Band bottom of a rectangular array of quantum dots with plane group pm

A particle in the infinite continuum has H = −∇²/(4π²) + V. The cell is spanned by perpendicular vectors of lengths 1 and 1.25. With centres in fractional coordinates, V = −2.5 in discs of radius 0.23 centred at (1/4, 0.4) and (3/4, 0.4); V = −2.5 in a disc of radius 0.18 centred at (1/2, 0); and V = 0 elsewhere. Bound its least energy E₀.

Bounds are rounded outwards (lower ones down, upper ones up), and each term in a sum's upper bound is rounded up. Percentage widths come from the printed numbers.

The discs fill f = 2×π×0.23²/1.25 ≈ 0.265904 and π×0.18²/1.25 ≈ 0.08143 of the cell. So ⟨V⟩ ≈ −0.86834, its variance is σ² ≈ 1.417, and −2.5 ≤ E₀ ≤ −0.868. Wave vectors are listed in the reciprocal basis, so exp(2πi G·r) is periodic for integers G = (h, j), and |G|² = h² + 0.64j². The ground state is periodic, and every wave but the constant has kinetic energy t = |G|² ≥ 0.64. Temple's bound fails, since 0.64 − 2.5 doesn't exceed ⟨V⟩. Capping all those t at 0.64 lowers H to 0.64 + V minus 0.64 times the projector on the constant. So E is a lower bound if 0.64 + V − E is positive, with harmonic mean at least 0.64. At E = −2.122 that mean is 1/(0.265904/0.262 + 0.08143/0.262 + 0.652666/2.762) ≈ 0.6402.

The Fourier coefficients are V(G) = Σ V f F S, where F = 2J₁(x)/x at x = 2π|G| × radius, and S is the mean of exp(−2πi G·r) over the centres. Let w sum |V(G)|² over a set of equivalent G, so that by Parseval the w total σ². Off the constant, H ≥ t − 2.5, so by the Schur complement any E below −1.86 with Σ w/(t − 2.5 − E) ≤ ⟨V⟩ − E is a lower bound. Try E = −2.232, with F and w calculated from unrounded values:

G | count | t | x | F | S | w | w/(t − 0.268) ≤
(0, 1) | 2 | 0.64 | 1.16, 0.90 | 0.842, 0.901 | −0.809 − 0.588i, 1 | 0.3616 | 0.9721
(1, 0) | 2 | 1 | 1.45, 1.13 | 0.761, 0.848 | 0, −1 | 0.0597 | 0.0816
(1, 1) | 4 | 1.64 | 1.85, 1.45 | 0.629, 0.760 | 0, −1 | 0.09568 | 0.0698
(0, 2) | 2 | 2.56 | 2.31, 1.81 | 0.465, 0.643 | 0.309 + 0.951i, 1 | 0.2754 | 0.1202
(1, 2) | 4 | 3.56 | 2.73, 2.13 | 0.318, 0.529 | 0, −1 | 0.0464 | 0.0141
(2, 0) | 2 | 4 | 2.89, 2.26 | 0.262, 0.483 | −1, 1 | 0.0115 | 0.0031
(2, 1) | 4 | 4.64 | 3.11, 2.44 | 0.190, 0.421 | 0.809 + 0.588i, 1 | 0.1632 | 0.0374
(0, 3) | 2 | 5.76 | 3.47, 2.71 | 0.087, 0.322 | 0.309 − 0.951i, 1 | 0.0200 | 0.0037

The remaining 0.3835, or 27% of σ², has t ≥ 6.56 and adds at most 0.0610. The total, 1.3630, is under ⟨V⟩ − E ≥ 1.3636, so E₀ ≥ −2.232, which is worse than −2.122.

Now keep all waves below t = Λ, and write [g] for a function's matrix in them. Schur's bound subtracts ([V²] − [V]²)/(Λ − 2.5 − E) from [V]. Capping the kinetic energy at Λ replaces [V] by [1/(Λ + V − E)]⁻¹ − Λ + E, since a positive g is at least [1/g]⁻¹. Either way, E is a lower bound if t plus that matrix has no eigenvalue below E.

waves | Λ | Ritz (upper) | Schur | capped | width/(⟨V⟩ − E₀) | time
1 | 0.640 | −0.86 | −2.66 | −2.13 | 181% | 4 ms
9 | 2.56 | −1.32 | −2.00 | −1.74 | 60% | 6 ms
23 | 6.56 | −1.550 | −1.633 | −1.617 | 9.6% | 7 ms
71 | 18.6 | −1.563 | −1.581 | −1.580 | 2.4% | 22 ms
199 | 51.6 | −1.5673 | −1.5710 | −1.5709 | 0.51% | 0.2 s
603 | 153 | −1.56835 | −1.56900 | −1.56899 | 0.091% | 2.4 s

So −1.56899 ≤ E₀ ≤ −1.56835. From 71 waves on, the width falls about as Λ^−1.6. The Ritz state has kinetic energy 0.42, and 78% and 1.8% of its weight in the two sets of discs, which fill 27% and 8.1%.

Second-order perturbation theory has Σw/t ≈ 0.5650 + 0.0597 + 0.0583 + 0.1076 + 0.0130 + 0.0029 + 0.0352 + 0.0035, plus at most 0.0585. Its energy, in [−1.773, −1.713], is provably too low.

At other strengths:

V scaled by | ⟨V⟩ | capped, one wave | E₀ from 199 waves
−1 | 0.868 | 0.188 | [0.3740, 0.3750]
0.25 | −0.217 | −0.366 | [−0.2729, −0.2726]
1 | −0.868 | −2.122 | [−1.5709, −1.5673]
4 | −3.473 | −9.592 | [−8.351, −8.326]